A sum of squares for two coupled anharmonic coordinates

(a) A particle in two dimensions has H = −∇² + V with V = 2x⁴ − x²y/2 − x² + xy/4 + 9y² (ħ²/2m = 1). E₀ is its lowest energy. Enclose E₀ between a sum of squares and a Gaussian.
(b) As in (a), with V = 2x⁴ − x²y/2 − x² + 2xy + 9y².
(c) As in (a), with V = 2x⁴ − x²y/2 − x² + 9xy + 9y².

Bounds are rounded outwards (lower ones down, upper ones up). Gaps and percentages come from the rounded numbers as printed.

(a) For any real vector field W, H = ΣAᵢ†Aᵢ + U with Aᵢ = ∂ᵢ + Wᵢ and U = V + div W − |W|². So E₀ ≥ min U.

W = (3x/2, 3y/2) has div W = 3 and |W|² = 9x²/4 + 9y²/4, so
  U = 2x⁴ − x²y/2 − 13x²/4 + xy/4 + 27y²/4 + 3
    = 2(x² − y/8 − 7/8)² + (1/4)(x + y/2)² + (213/32)(y − 7/213)² + 4981/3408
and E₀ ≥ 4981/3408 > 1.461.

W = (x, 23y/8) has div W = 31/8 and |W|² = x² + 529y²/64, so
  U = 2x⁴ − x²y/2 − 2x² + xy/4 + 47y²/64 + 31/8
    = 2(x² − y/8 − 13/24)² + (1/6)(x + 3y/4)² + (39/64)(y − 2/9)² + 2815/864
and E₀ ≥ 2815/864 > 3.258.

Upper bound. Let ψ² be Gaussian with covariance C = [[α, κ], [κ, β]] and mean (x₀, y₀), so that its kinetic energy is tr C⁻¹/4. Here ⟨V⟩ = 2x₀⁴ + 12x₀²α + 6α² − x₀²y₀/2 − x₀κ − y₀α/2 − x₀² − α + x₀y₀/4 + κ/4 + 9y₀² + 9β. With α = 1/3, β = 1/6, κ = 0, x₀ = 0 and y₀ = 0, E₀ ≤ (3/4 + 3/2) + (2/3 − 1/3 + 3/2) = 49/12 < 4.084.

So 3.258 ≤ E₀ ≤ 4.084, a gap of 20% of the zero-point energy (4.15). Numerically (uncertified) E₀ ≈ 4.0279. On the same scale the lower bounds 1.461 and 3.258 miss it by 62% and 19%, and the upper by 1.4%.

(b) W = (x, y) has div W = 2 and |W|² = x² + y², so
  U = 2x⁴ − x²y/2 − 2x² + 2xy + 8y² + 2
    = 2(x² − y/8 − 5/8)² + (1/2)(x + 2y)² + (191/32)(y − 5/191)² + 232/191
and E₀ ≥ 232/191 > 1.21.

W = (x, 5y/2) has div W = 7/2 and |W|² = x² + 25y²/4, so
  U = 2x⁴ − x²y/2 − 2x² + 2xy + 11y²/4 + 7/2
    = 2(x² − y/8 − 5/8)² + (1/2)(x + 2y)² + (23/32)(y − 5/23)² + 247/92
and E₀ ≥ 247/92 > 2.68.

Upper bound. Here ⟨V⟩ = 2x₀⁴ + 12x₀²α + 6α² − x₀²y₀/2 − x₀κ − y₀α/2 − x₀² − α + 2x₀y₀ + 2κ + 9y₀² + 9β. With α = 1/3, β = 1/6, κ = 0, x₀ = 0 and y₀ = 0, E₀ ≤ (3/4 + 3/2) + (2/3 − 1/3 + 3/2) = 49/12 < 4.09.

So 2.68 ≤ E₀ ≤ 4.09, a gap of 34% of the zero-point energy (4.17). Numerically (uncertified) E₀ ≈ 4.004. On the same scale the lower bounds 1.21 and 2.68 miss it by 67% and 32%, and the upper by 2.1%.

(c) W = (x, y) has div W = 2 and |W|² = x² + y², so
  U = 2x⁴ − x²y/2 − 2x² + 9xy + 8y² + 2
    = 2(x² − y/8 − 5/4)² + 3(x + 3y/2)² + (39/32)(y − 10/39)² − 47/39
and E₀ ≥ −47/39 > −1.21.

W = (x + 6y/5 + 1/5, 6x/5 + 27y/10 − 3/20) has div W = 37/10 and |W|² = 61x²/25 + 222xy/25 + 873y²/100 + x/25 − 33y/100 + 1/16, so
  U = 2x⁴ − x²y/2 − 86x²/25 + 3xy/25 + 27y²/100 − x/25 + 33y/100 + 291/80
    = 2(x² − y/8 − 347/400)² + (3/100)(x + 2y − 2/3)² + (19/160)(y − 1/10)² + 3971/1875
and E₀ ≥ 3971/1875 > 2.11.

Upper bound. Here ⟨V⟩ = 2x₀⁴ + 12x₀²α + 6α² − x₀²y₀/2 − x₀κ − y₀α/2 − x₀² − α + 9x₀y₀ + 9κ + 9y₀² + 9β. With α = 1/3, β = 1/4, κ = −1/8, x₀ = −1/8 and y₀ = 1/15, E₀ ≤ (12/13 + 16/13) + (4483/6144 − 157/5760 − 67/192 − 6/5 + 229/100) < 3.60.

So 2.11 ≤ E₀ ≤ 3.60, a gap of 30% of the zero-point energy (4.91). Numerically (uncertified) E₀ ≈ 3.387. On the same scale the lower bounds −1.21 and 2.11 miss it by 94% and 26%, and the upper by 4.3%.